The vorticity at which a superconducting ring nucleates in a non-uniform field

The linearized Ginzburg–Landau operator H = (−i∇ − A)² acts on the continuum ring 2/3 < r < 1, with ψ = 0 at r = 2/3 and ∂ψ/∂r = −½ψ at r = 1. The field is B = 2 + 4r², in the hole too, so A_φ = r + r³. Which angular factor e^(imφ) has the lowest level E, and what is E?

Bounds are rounded outwards (lower ones down, upper ones up). Gaps come from the printed numbers.

The enclosed flux is Φ = r² + r⁴ quanta, and sector m has the potential (m − Φ)²/r². Since 52/81 ≤ Φ ≤ 2, any m < 0 or m > 2 has a higher potential everywhere than the nearer of those two, and can't be lowest. Put r = 2/3 + (1/3)x and call the radial function f(x). For f > 0 obeying the boundary conditions, a sector's lowest level lies within the range of Hf/f (Barta). When its numerator and denominator are expanded in x^j(1 − x)^(n − j), with n the larger degree, Hf/f is a weighted mean of the ratios of their coefficients. Numerical solutions suggest separating the sectors at 22.35.

m = 1: Hf = [−(26244 + 26244x + 6561x²)f″ − (13122 + 6561x)f′ + (841 − 3944x + 2710x² + 4024x³ + 2119x⁴ + 664x⁵ + 130x⁶ + 16x⁷ + x⁸)f]/(2916 + 2916x + 729x²), with f′(1) = −(1/6)f(1).
  f = x(244 − 61x − 79x² + 13x³ + 12x⁴ − 3x⁵), f′ = 244 − 122x − 237x² + 52x³ + 60x⁴ − 18x⁵,
  Hf/f = (15846628 + 12042753x − 5574712x² − 4949553x³ + 646158x⁴ + 408828x⁵ − 79521x⁶ + 11223x⁷ + 10986x⁸ + 1976x⁹ − 303x¹⁰ − 185x¹¹ − 36x¹² − 3x¹³)/(711504 + 533628x − 230364x² − 236925x³ + 15309x⁴ + 35721x⁵ − 2187x⁷).
The ratios are 15846628/711504 ≈ 22.27, 218048917/9783180 ≈ 22.29, 1374975308/61670484 ≈ 22.30, 5260685921/235938663 ≈ 22.30, 13624286148/611099559 ≈ 22.29, 25219439856/1131353325 ≈ 22.29, 34323525495/1539960012 ≈ 22.29, 34770573378/1560114675 ≈ 22.29, 26212384971/1176121944 ≈ 22.29, 14519916549/651493449 ≈ 22.29, 5742497754/257689836 ≈ 22.28, 1534847535/68903622 ≈ 22.28, 248360094/11160261 ≈ 22.25, 18364239/826686 ≈ 22.21, all below 22.35.

m = 0: Hf = [−(13122 + 6561x)f″ − 6561f′ + (1352 + 2860x + 2598x² + 1361x³ + 460x⁴ + 102x⁵ + 14x⁶ + x⁷)f]/(1458 + 729x).
  f = x(12 − 3x − 5x² + 2x³), f′ = 12 − 6x − 15x² + 8x³,
  Hf/f = (488616 + 10581x − 194116x² − 3058x³ − 5833x⁴ − 1765x⁵ + 284x⁶ + 380x⁷ + 131x⁸ + 23x⁹ + 2x¹⁰)/(17496 + 4374x − 9477x² − 729x³ + 1458x⁴).
The ratios are 488616/17496 ≈ 27.93, 4896741/179334 ≈ 27.31, 21888833/817209 ≈ 26.78, 57458850/2180439 ≈ 26.35, 98035677/3772575 ≈ 25.99, 113492961/4422843 ≈ 25.66, 90151380/3558249 ≈ 25.34, 48412404/1939869 ≈ 24.96, 16767000/685989 ≈ 24.44, 3365793/142155 ≈ 23.68, 295245/13122 ≈ 22.50, all above 22.35.

m = 2: Hf = [−(26244 + 26244x + 6561x²)f″ − (13122 + 6561x)f′ + (12100 − 14960x − 2636x² + 2728x³ + 1957x⁴ + 664x⁵ + 130x⁶ + 16x⁷ + x⁸)f]/(2916 + 2916x + 729x²).
  f = x(148 − 37x − 38x² − 4x³ + 11x⁴ − 2x⁵), f′ = 148 − 74x − 114x² − 16x³ + 55x⁴ − 12x⁵,
  Hf/f = (9716488 + 7048500x − 2356562x² − 3479490x³ + 409637x⁴ + 216375x⁵ − 89682x⁶ − 222x⁷ + 8031x⁸ + 2225x⁹ − 88x¹¹ − 21x¹² − 2x¹³)/(431568 + 323676x − 110808x² − 149445x³ − 7290x⁴ + 23328x⁵ + 2187x⁶ − 1458x⁷).
The ratios are 9716488/431568 ≈ 22.51, 133362844/5934060 ≈ 22.47, 840111502/37435608 ≈ 22.44, 3214714896/143422731 ≈ 22.41, 8333962747/372183660 ≈ 22.39, 15452620884/690597009 ≈ 22.38, 21077089398/942348411 ≈ 22.37, 21406722876/957125241 ≈ 22.37, 16183823571/723350979 ≈ 22.37, 8991598752/401609745 ≈ 22.39, 3566686446/159161841 ≈ 22.41, 955911456/42620256 ≈ 22.43, 155016747/6908733 ≈ 22.44, 11475189/511758 ≈ 22.42, all above 22.35.

So the ground state has m = 1. Polynomials fitted to flatten Hf/f about the numerical energies, checked exactly, for it and for m = 2, which lies about 0.133 higher:
degree | E ≥ | E ≤ | m = 2 level ≥ | ≤ | E's gap/splitting | seconds
3 | 15 | 29 | 18.7 | 28.0 | 110 | 0.009
4 | 21.8 | 23.1 | 21.5 | 24.4 | 9.8 | 0.02
6 | 22.266 | 22.278 | 22.4000 | 22.4093 | 0.090 | 0.02
8 | 22.27190 | 22.27204 | 22.40444 | 22.40500 | 0.0011 | 0.03
11 | 22.271967532 | 22.271967615 | 22.40471826 | 22.40471921 | 6.2e-7 | 0.05

The candidate sectors' lowest levels are about 24.646 (m = 0), 22.272 (m = 1) and 22.405 (m = 2).

The lowest sector as B is scaled:
factor | m | lower | upper
0.3 | 0 | 22.1407 | 22.1408
0.55 | 1 | 21.9842 | 21.9843
0.85 | 1 | 22.0522 | 22.0523
1 | 1 | 22.2719 | 22.2720
1.1 | 2 | 22.2576 | 22.2577
So E is lower at factor 0.55 than at 0.3, although the field is stronger.